A one-dimensional cluster ABCD with contact forces

The real line holds one particle A of mass 3, one particle B of mass 2, one particle C of mass 2 and a fixed centre D. H = Σpᵢ²/2mᵢ + Σgᵢⱼδ(xᵢ − xⱼ) over six pairs (ħ = 1), where g(AB) = −2, g(AC) = −4, g(AD) = 1, g(BC) = −1, g(BD) = −4 and g(CD) = 1. Is ABCD stable, and where is the bottom E of its spectrum?

Decimal bounds, including those on the margin of stability, are rounded outwards (lower ones down, upper ones up). Percentages come from the printed bounds.

A pair of reduced mass μ has the cusp exp(−κ|x|), with κ = −μg: κ(AB) = 2 × 6/5 = 12/5, κ(AC) = 4 × 6/5 = 24/5, κ(AD) = −1 × 3 = −3, κ(BC) = 1 × 1 = 1, κ(BD) = 4 × 2 = 8 and κ(CD) = −1 × 2 = −2. So AB is bound at −½ × 12/5 × 2 = −12/5, AC is bound at −½ × 24/5 × 4 = −48/5, BC is bound at −½ × 1 × 1 = −1/2 and BD is bound at −½ × 8 × 4 = −16.

Share each particle's kinetic energy equally among its attractive pairs (two for A, three for B, two for C), which then have reduced masses μ(AB) = 3, μ(AC) = 12/5, μ(BC) = 12/5 and μ(BD) = 6. Dropping the AD and CD repulsion leaves E ≥ −Σμg²/2 = −372/5 = −74.4000.

Barta: E is at least the least Hψ/ψ of any positive ψ. The product ψ of the six cusps cancels every δ, and decays in each gap at the rate a = Σκ of the pairs spanning it. With vᵢ = −∂ᵢ ln ψ/mᵢ, the twelve orderings up to reflection have
ordering | a | v | Hψ/ψ = −Σ½mv²
ABCD | 21/5, 54/5, 3 | −7/5, −33/10, 39/10, 0 | −726/25
ABDC | 21/5, 54/5, 19/5 | −7/5, −33/10, 0, 19/10 | −436/25
ACBD | 21/5, −8/5, 3 | −7/5, 29/10, −23/10, 0 | −416/25
ACDB | 21/5, −8/5, 57/5 | −7/5, 29/10, 0, 57/10 | −1096/25
ADBC | 21/5, 66/5, 19/5 | −7/5, 0, 47/10, 19/10 | −716/25
ADCB | 21/5, 66/5, 57/5 | −7/5, 0, 9/10, 57/10 | −906/25
BACD | 57/5, 54/5, 3 | −57/10, 1/5, 39/10, 0 | −1194/25
BADC | 57/5, 54/5, 19/5 | −57/10, 1/5, 0, 19/10 | −904/25
BCAD | 57/5, 66/5, 3 | −57/10, −9/10, 17/5, 0 | −1266/25
BDAC | 57/5, −8/5, 19/5 | −57/10, 0, −9/5, 19/10 | −1024/25
CABD | 19/5, −8/5, 3 | −19/10, 9/5, −23/10, 0 | −344/25
CBAD | 19/5, 66/5, 3 | −19/10, −47/10, 17/5, 0 | −1076/25
The least value, in BCAD, proves E ≥ −1266/25 = −50.6400. The rate between AC and BD is −8/5, so ψ is not normalizable and is no trial state.

The v need not be a gradient. Squaring ∂ᵢ + mᵢvᵢ proves E ≥ −max Σ½mv² whenever the separation speeds of two neighbours, before and after their exchange, add up to at least −2g: 4 for AB, 8 for AC, −2 for AD, 2 for BC, 8 for BD and −2 for CD. The centre D keeps v = 0. The optimum rounds to this, with v reversed and negated in mirror images.
ordering | v | Σ½mv²
ABCD | −1.99, −1.71, 4.69, 0 | 30.86035
ABDC | −2.4, −3.58, 0, 2.83 | 29.4653
ACBD | −3.41, 0.83, −3.57, 0 | 30.87595
ACDB | −1.73, 2.6, 0, 4.43 | 30.87425
ADBC | −1.56, 0, 4.47, 2.45 | 29.6338
ADCB | −1.5, 0, 0.75, 4.93 | 28.2424
BACD | −3.84, −0.12, 4.01, 0 | 30.8473
BADC | −4.89, 0.4, 0, 2.25 | 29.2146
BCAD | −3.95, −0.74, 3.13, 0 | 30.84545
BDAC | −4.78, 0, −1.47, 2.2 | 30.92975
CABD | −4.44, −0.68, −3.22, 0 | 30.7756
CBAD | −1.94, −3.15, 3.39, 0 | 30.92425
In BDAC, for instance, BD has 4.78 + 3.22 = 8 with DBAC, DA has −1.47 − 0.4 = −1.87 with BADC and AC has 3.67 + 4.33 = 8 with BDCA. Hence E ≥ −30.92975.

For an upper bound, let the rate in a gap depend freely on the two groups that it separates: a = 6.4 for A–BCD, 9.5 for B–ACD, 5.4 for C–ABD, 8.7 for D–ABC, 13.3 for AB–CD, 2.5 for AC–BD and 14 for AD–BC.
ordering | probability | v | Σ½mv² | contacts Σga
ABCD | 0.0325 | −32/15, −3.45, 2.3, 0 | 24.02 | −12.8 − 13.3 + 8.7 = −17.4
ABDC | 0.0523 | −32/15, −3.45, 0, 2.7 | 26.02 | −12.8 − 53.2 + 5.4 = −60.6
ACBD | 0.1727 | −32/15, 1.95, −3.1, 0 | 20.24 | −25.6 − 2.5 − 34.8 = −62.9
ACDB | 0.1581 | −32/15, 1.95, 0, 4.75 | 33.19 | −25.6 + 2.5 − 38 = −61.1
ADBC | 0.0497 | −32/15, 0, 4.3, 2.7 | 32.61 | 6.4 − 56 − 5.4 = −55
ADCB | 0.0282 | −32/15, 0, 2.25, 4.75 | 34.45 | 6.4 + 14 − 9.5 = 10.9
BACD | 0.0219 | −4.75, −19/15, 2.3, 0 | 30.26 | −19 − 53.2 + 8.7 = −63.5
BADC | 0.0352 | −4.75, −19/15, 0, 2.7 | 32.26 | −19 + 13.3 + 5.4 = −0.3
BCAD | 0.0208 | −4.75, −2.25, 53/30, 0 | 32.31 | −9.5 − 56 + 8.7 = −56.8
BDAC | 0.1874 | −4.75, 0, −29/30, 2.7 | 31.25 | −38 + 2.5 − 21.6 = −57.1
CABD | 0.2047 | −2.7, 29/30, −3.1, 0 | 18.30 | −21.6 − 5 − 34.8 = −61.4
CBAD | 0.0365 | −2.7, −4.3, 53/30, 0 | 30.46 | −5.4 − 28 + 8.7 = −24.7
The unrounded entries give E ≤ −26.7694, and sums of 3, 8 and 24 such functions give −27.1283, −27.4238 and −27.5847 (0.93 s).

Against E ≤ −27.5847, relative gaps are 170% for shared kinetic energy, 84% for Barta and 12% for the unrounded v, whose bound is −30.8761 (30 ms). Dropping the AD repulsion lowers that to −31.766. Dropping the CD repulsion lowers that to −31.689. Uncertified, the optimum's multipliers (and the trial state) give probability 0.221 (0.188) to BDAC, 0.121 (0.175) to CABD and 0.187 (0.162) to ACDB, the trial state's three likeliest orderings, while ⟨δ⟩ is 3.80 (2.63) for AB, 5.30 (4.88) for AC, under 0.01 (1.83) for AD, 2.82 (2.13) for BC, 7.53 (7.89) for BD and under 0.01 (1.65) for CD.

The same bound on the fragments gives thresholds of −128/5 for AC + BD, at least −19.1215 for C + ABD, at least −16.1123 for A + BCD, at least −14.4646 for D + ABC, at least −9.6001 for B + ACD, −12/5 for AB + CD and −1/2 for AD + BC. So ABCD is stable, by at least 1.9847 and at most 5.2761, against AC + BD.